Order of two Bloch levels at M in a tetragonal lattice with space group P4₂/nbc

A particle in the infinite continuum has H = −∇² + V, with

V = 0.6 C₁ + 0.3 C₂ − 0.5 C₃
C₁ = sin x sin y
C₂ = cos 2x cos z − cos 2y cos z
C₃ = sin 2x cos y sin z + cos x sin 2y sin z

The coordinates are the phases bᵢ·r of the cell's reciprocal basis, so ∇² = ∂x² + ∂y² + 0.25∂z², with energies in units of ħ²b₁²/2m. Reciprocal vectors G = (h, j, l) have integer entries, and |G|² = h² + j² + 0.25l².

At Bloch vector k = (1/2, 1/2, 0), sector A is even under (x, y, z) → (−x + π, −y + π, z), and odd under (−y, −x, z + π) and (x + π, y + π, −z). Sector B is even under (−y, −x, z + π), and odd under (−y, x + π, −z + π). Bound their lowest levels, E_A and E_B, and Δ = E_B − E_A.

Bounds are rounded outwards (lower ones down, upper ones up), and each term in a sum's upper bound is rounded up. Percentages and bounds on Δ come from the printed numbers.

Term by term V ≥ −(0.6×1 + 0.3×2 + 0.5×2) = −2.2, and subdividing the cell proves V ≥ v = −0.751.

Sector A has symmetrized waves of kinetic energy 0.5, 0.75, 1.5, …, of which nine are needed.

function | kinetic energy t | mean square
f₁ = sin(x/2 + y/2) | 0.5 | 1/2
f₂ = sin(3x/2 − y/2) − sin(x/2 − 3y/2) | 2.5 | 1
f₃ = cos(3x/2 + y/2) sin z + cos(x/2 + 3y/2) sin z | 2.75 | 1/2
f₄ = sin(3x/2 − y/2) cos z + sin(x/2 − 3y/2) cos z | 2.75 | 1/2
f₅ = sin(3x/2 + 3y/2) | 4.5 | 1/2
f₆ = cos(3x/2 − 3y/2) sin z | 4.75 | 1/4
f₇ = sin(5x/2 + y/2) cos z − sin(x/2 + 5y/2) cos z | 6.75 | 1/2
f₈ = cos(5x/2 − y/2) sin z + cos(x/2 − 5y/2) sin z | 6.75 | 1/2
f₉ = cos(5x/2 + 3y/2) sin z + cos(3x/2 + 5y/2) sin z | 8.75 | 1/2

C₁f₁ = (1/4) f₁ + (1/4) f₂ − (1/4) f₅
C₂f₁ = −(1/2) f₄ + (1/2) f₇
C₃f₁ = (1/4) f₃ + (1/2) f₆ − (1/4) f₈ − (1/4) f₉
Vf₁ = 0.15 f₁ + 0.15 f₂ − 0.125 f₃ − 0.15 f₄ − 0.15 f₅ − 0.25 f₆ + 0.15 f₇ + 0.125 f₈ + 0.125 f₉

So f₁ has energy θ = 0.5 + 0.15 = 0.65, and squared couplings (after normalization) w₂ = 0.15²×2 = 0.045, w₃ = 0.125² = 0.015625, w₄ = 0.15² = 0.0225, w₅ = 0.15² = 0.0225, w₆ = 0.25²/2 = 0.03125, w₇ = 0.15² = 0.0225, w₈ = 0.125² = 0.015625 and w₉ = 0.125² = 0.015625. W = V − v is nonnegative with mean 0.901 in f₁, so Cauchy–Schwarz gives W ≥ |Wf₁⟩⟨Wf₁|/⟨f₁, Wf₁⟩ (Aronszajn). This rank-one term lifts the lowest level of −∇² + v from −0.251 to at least E, for any E between that and the next level, −0.001, at which Σ w/(t + v − E) ≤ 0.901²/(E + 0.251) − 0.901. At E = −0.01 the left side is 0.045/1.759 + 0.038125/2.009 + 0.0225/3.759 + 0.03125/4.009 + 0.038125/6.009 + 0.015625/8.009 ≤ 0.026 + 0.019 + 0.006 + 0.008 + 0.007 + 0.002 = 0.068 and the right is at least 2.467, so E_A ≥ −0.01. V averages 0.15 in f₂, so f₁ + u f₂ has energy (0.65 + 0.6 u + 5.3 u²)/(1 + 2 u²), and u = −0.074 gives E_A ≤ 0.63.

Sector B starts at t = 0.5, 1.5, 1.5, …, of which eight are needed.

function | t | mean square
g₁ = cos(x/2 + y/2) + sin(x/2 − y/2) | 0.5 | 1
g₂ = sin(3x/2 + y/2) − cos(3x/2 − y/2) − sin(x/2 + 3y/2) − cos(x/2 − 3y/2) | 2.5 | 2
g₃ = [sin(3x/2 + y/2) + cos(3x/2 − y/2) + sin(x/2 + 3y/2) − cos(x/2 − 3y/2)] sin z | 2.75 | 1
g₄ = [sin(3x/2 + y/2) − cos(3x/2 − y/2) + sin(x/2 + 3y/2) + cos(x/2 − 3y/2)] cos z | 2.75 | 1
g₅ = cos(3x/2 + 3y/2) − sin(3x/2 − 3y/2) | 4.5 | 1
g₆ = [cos(5x/2 + y/2) + sin(5x/2 − y/2) − cos(x/2 + 5y/2) − sin(x/2 − 5y/2)] cos z | 6.75 | 1
g₇ = [cos(5x/2 + y/2) − sin(5x/2 − y/2) − cos(x/2 + 5y/2) + sin(x/2 − 5y/2)] sin z | 6.75 | 1
g₈ = [sin(5x/2 + 3y/2) − cos(5x/2 − 3y/2) + sin(3x/2 + 5y/2) + cos(3x/2 − 5y/2)] sin z | 8.75 | 1

C₁g₁ = −(1/4) g₁ − (1/4) g₂ − (1/4) g₅
C₂g₁ = −(1/2) g₄ + (1/2) g₆
C₃g₁ = (1/4) g₃ − (1/4) g₇ + (1/4) g₈
Vg₁ = −0.15 g₁ − 0.15 g₂ − 0.125 g₃ − 0.15 g₄ − 0.15 g₅ + 0.15 g₆ + 0.125 g₇ − 0.125 g₈

Here θ = 0.5 − 0.15 = 0.35, and w₂ = 0.15²×2 = 0.045, w₃ = 0.125² = 0.015625, w₄ = 0.15² = 0.0225, w₅ = 0.15² = 0.0225, w₆ = 0.15² = 0.0225, w₇ = 0.125² = 0.015625 and w₈ = 0.125² = 0.015625. Now W has mean 0.601, and E = 0.288 lies between −0.251 and 0.749. The sum is 0.045/1.461 + 0.038125/1.711 + 0.0225/3.461 + 0.038125/5.711 + 0.015625/7.711 ≤ 0.0309 + 0.0223 + 0.0066 + 0.0067 + 0.0021 = 0.0686, against 0.601²/0.539 − 0.601 ≥ 0.0691, so E_B ≥ 0.288. V averages −0.15 in g₂, so g₁ + u g₂ has energy (0.35 − 0.6 u + 4.7 u²)/(1 + 2 u²), and u = 0.074 gives E_B ≤ 0.328.

So far −0.342 ≤ Δ ≤ 0.338, which leaves the order open. Now let P project on a sector's n functions of least kinetic energy, listed above or not. Ritz's upper bound ignores the rest. Schur's lower bound keeps the couplings to them, but lowers V to −0.751 among them. Aronszajn's lowers W = V + 0.751 ≥ 0 to WP(PWP)⁻¹PW, and also bounds the second level, which Temple's inequality needs.

sector | n | Ritz (upper) | Schur | Aronszajn | Temple | (upper − best lower)/splitting | time
A | 1 | 0.65 | −0.01 | −0.01 | no bound | 231% | 4 ms
A | 3 | 0.650 | 0.560 | 0.568 | −0.516 | 29% | 4 ms
A | 7 | 0.610 | 0.583 | 0.584 | 0.120 | 9.1% | 5 ms
A | 18 | 0.5959 | 0.5876 | 0.5877 | 0.3959 | 2.9% | 5 ms
A | 40 | 0.58872 | 0.58859 | 0.58859 | 0.58277 | 0.045% | 10 ms
A | 91 | 0.5886042 | 0.5886008 | 0.5886008 | 0.5883368 | 0.0012% | 22 ms
B | 1 | 0.350 | 0.281 | 0.288 | −0.050 | 22% | 4 ms
B | 3 | 0.350 | 0.281 | 0.288 | 0.176 | 22% | 4 ms
B | 8 | 0.315 | 0.300 | 0.300 | 0.240 | 5.2% | 4 ms
B | 18 | 0.3100 | 0.3016 | 0.3018 | 0.2577 | 2.9% | 6 ms
B | 41 | 0.302588 | 0.302532 | 0.302533 | 0.301862 | 0.019% | 10 ms
B | 91 | 0.3025380 | 0.3025360 | 0.3025361 | 0.3024984 | 0.00066% | 22 ms

Hence −0.2860681 ≤ Δ ≤ −0.2860628, and B is lower. Among all the levels at this k (uncertified), E_A is shared by bands 7 and 8 and E_B is shared by bands 1 and 2.

First-order perturbation theory gives Δ = −0.3. Second order gives 0.65 − 0.045/2 − 0.038125/2.25 − 0.0225/4 − 0.03125/4.25 − 0.038125/6.25 − 0.015625/8.25 ≈ 0.58958 for A, which is provably too high, by about 0.34% of |Δ|. For B it gives 0.35 − 0.045/2 − 0.038125/2.25 − 0.0225/4 − 0.038125/6.25 − 0.015625/8.25 ≈ 0.29694, which is provably too low, by about 2.0% of |Δ|.

Against E_A ≈ 0.58860, at n = 7 the Ritz value, 0.60980, is 0.02120 too high and the Schur bound, 0.58388, is 0.00472 too low. The omitted part of the state has mean kinetic energy 5.3 and mean potential 0.10 (uncertified), where the bound assumes −0.751. Giving every omitted function the least of their kinetic energies, 3.5, makes the Schur bound 0.56045, which multiplies its error by 6.0. Using the floor −2.2 instead makes the Schur bound 0.56766, which multiplies its error by 4.4.